Enclosing the natural occupation numbers of 1,4-dihydropyrrolo[3,2-b]pyrrole

1,4-Dihydropyrrolo[3,2-b]pyrrole, C₆H₆N₂, has the SMILES c1cc2[nH]ccc2[nH]1, whose order numbers its heavy atoms. It is held planar, with these (y, z) in Å and their images under (y, z) → (−y, −z): C1 (−0.04, −2.13), C2 (1.12, −1.38), C3 (0.70, −0.02), N4 (1.14, 1.29). Hydrogens lie on the outer bisectors, with C–H = 1.09 Å and N–H = 1.01 Å. Ĥ is the Coulomb Hamiltonian of 10 π electrons (46 more are frozen) in 8 orbitals: π₁² π₂² π₃² π₄² π₅² of Hartree–Fock (RHF) in cc-pVDZ, and the 3 virtual π combinations closest to the STO-3G space. Its rounded integrals define a finite-basis problem, not the continuum one. Energies are in mEh, with totals counted from E(RHF) = −339.580 Eh. The Fock levels are π₁ −586 (20% each on N4 and N8), π₂ −509 (34% each on N4 and N8), π₃ −366 (26% each on C2 and C6), π₄ −299 (24% each on N4 and N8), π₅ −250 (25% each on C1 and C5), π₆ 263 (26% each on C1 and C5), π₇ 365 (20% each on C2 and C6) and π₈ 408 (33% each on C3 and C7). Percentages are uncertified weights of orbitals on atoms and, below, of vectors in excitations i → a of the RHF determinant (only the largest are listed).

ψ is the lowest of 600 ¹Ag states (in C₂h), and n₁ ≥ … ≥ n₈ are the eigenvalues of its spin-summed one-electron density matrix. Given sharp floors L under its energy and β under the next level, bound them from the energies E and occupations of trial states φ: configuration interaction truncated by excitation rank. Bounds are rounded outwards. Widths are taken from the printed bounds; other table entries, intermediate steps and diagnostics use unrounded values.

As an exception, sums of occupations come from their rounded bounds. The margin (±) from Weyl's inequality is rounded up.

The second ¹Ag level (34% π₅ → π₇), rounded down, is β = 254. A verified Cholesky factorization of Ĥ − β plus a rank-one term proves that only ψ lies below it (this step needs the whole matrix, and is not timed below). A converged Temple bound gives L ≈ −69.050. By Eckart, the angle between φ and ψ has sin²θ ≤ (E − L)/(β − L). Half of any orbital's occupation is a probability, sin²α, and no measurement separates two states by more than their angle, so α moves by at most θ. By min–max this holds for each n_k.

CISD lies 3.4700 above L, so θ ≤ arcsin √(3.4700/323.050) ≈ 0.1039. Its n₆ = 0.0639 has α = 0.1797, so ψ's lies between 2 sin²(0.1797 − θ) and 2 sin²(0.1797 + θ), in [0.011, 0.157]. Its n₅ = 1.9398 has α = 1.3964, so ψ's lies between 2 sin²(1.3964 − θ) and 2 sin²(1.3964 + θ), in [1.849, 1.991]. Weyl's inequality with the trace distance gives only n₆ = 0.0639 ± 0.208, which does not even prove it positive. The last column divides by the uncertified true n₆ = 0.0740.
φ | dimension | ms to find φ | E − L | θ ≤ | true θ (uncertified) | n₅ of φ | of ψ | n₆ of φ | of ψ | width/n₆
RHF | 1 | <0.1 | 69.0 | 0.481 | 0.29 | 2 | [1.572, 2] | 0 | [0, 0.428] | 5.8
CISD | 72 | 1 | 3.47 | 0.104 | 0.050 | 1.9398 | [1.849, 1.991] | 0.0639 | [0.011, 0.157] | 2.0
CISDT | 236 | 5 | 2.93 | 0.0954 | 0.045 | 1.9386 | [1.856, 1.987] | 0.0654 | [0.014, 0.150] | 1.8
CISDTQ | 461 | 25 | 0.0435 | 0.0116 | 0.0043 | 1.9305 | [1.921, 1.939] | 0.0738 | [0.065, 0.083] | 0.24
CISDTQ5 | 572 | 39 | 0.0297 | 0.00959 | 0.0035 | 1.9304 | [1.923, 1.938] | 0.0739 | [0.066, 0.082] | 0.22

With CISDTQ5's θ ≤ 0.00959:
occupation | φ's natural orbital | in φ | α | in ψ
n₁ | 90% π₂ | 1.9915 | 1.5056 | [1.9888, 1.9939]
n₂ | 84% π₁ | 1.9913 | 1.5047 | [1.9885, 1.9937]
n₃ | 83% π₄ | 1.9630 | 1.4344 | [1.957, 1.969]
n₄ | 90% π₃ | 1.9571 | 1.4238 | [1.951, 1.963]
n₅ | 98% π₅ | 1.9304 | 1.3832 | [1.923, 1.938]
n₆ | 100% π₆ | 0.0739 | 0.1934 | [0.066, 0.082]
n₇ | 100% π₇ | 0.0499 | 0.1585 | [0.044, 0.057]
n₈ | 100% π₈ | 0.0429 | 0.1470 | [0.037, 0.049]

The weak occupations, from n₆ on, add up to [0.147, 0.188], while 10 less the others gives [0.142, 0.192]. Between 0.02 and 1.98, a common rule for choosing active orbitals, lie n₃ to n₈, and provably no others. Lowering L by 0.1 would widen n₆ to [0.059, 0.090], by 1 to [0.037, 0.123] and by 10 to [0.0007, 0.2586].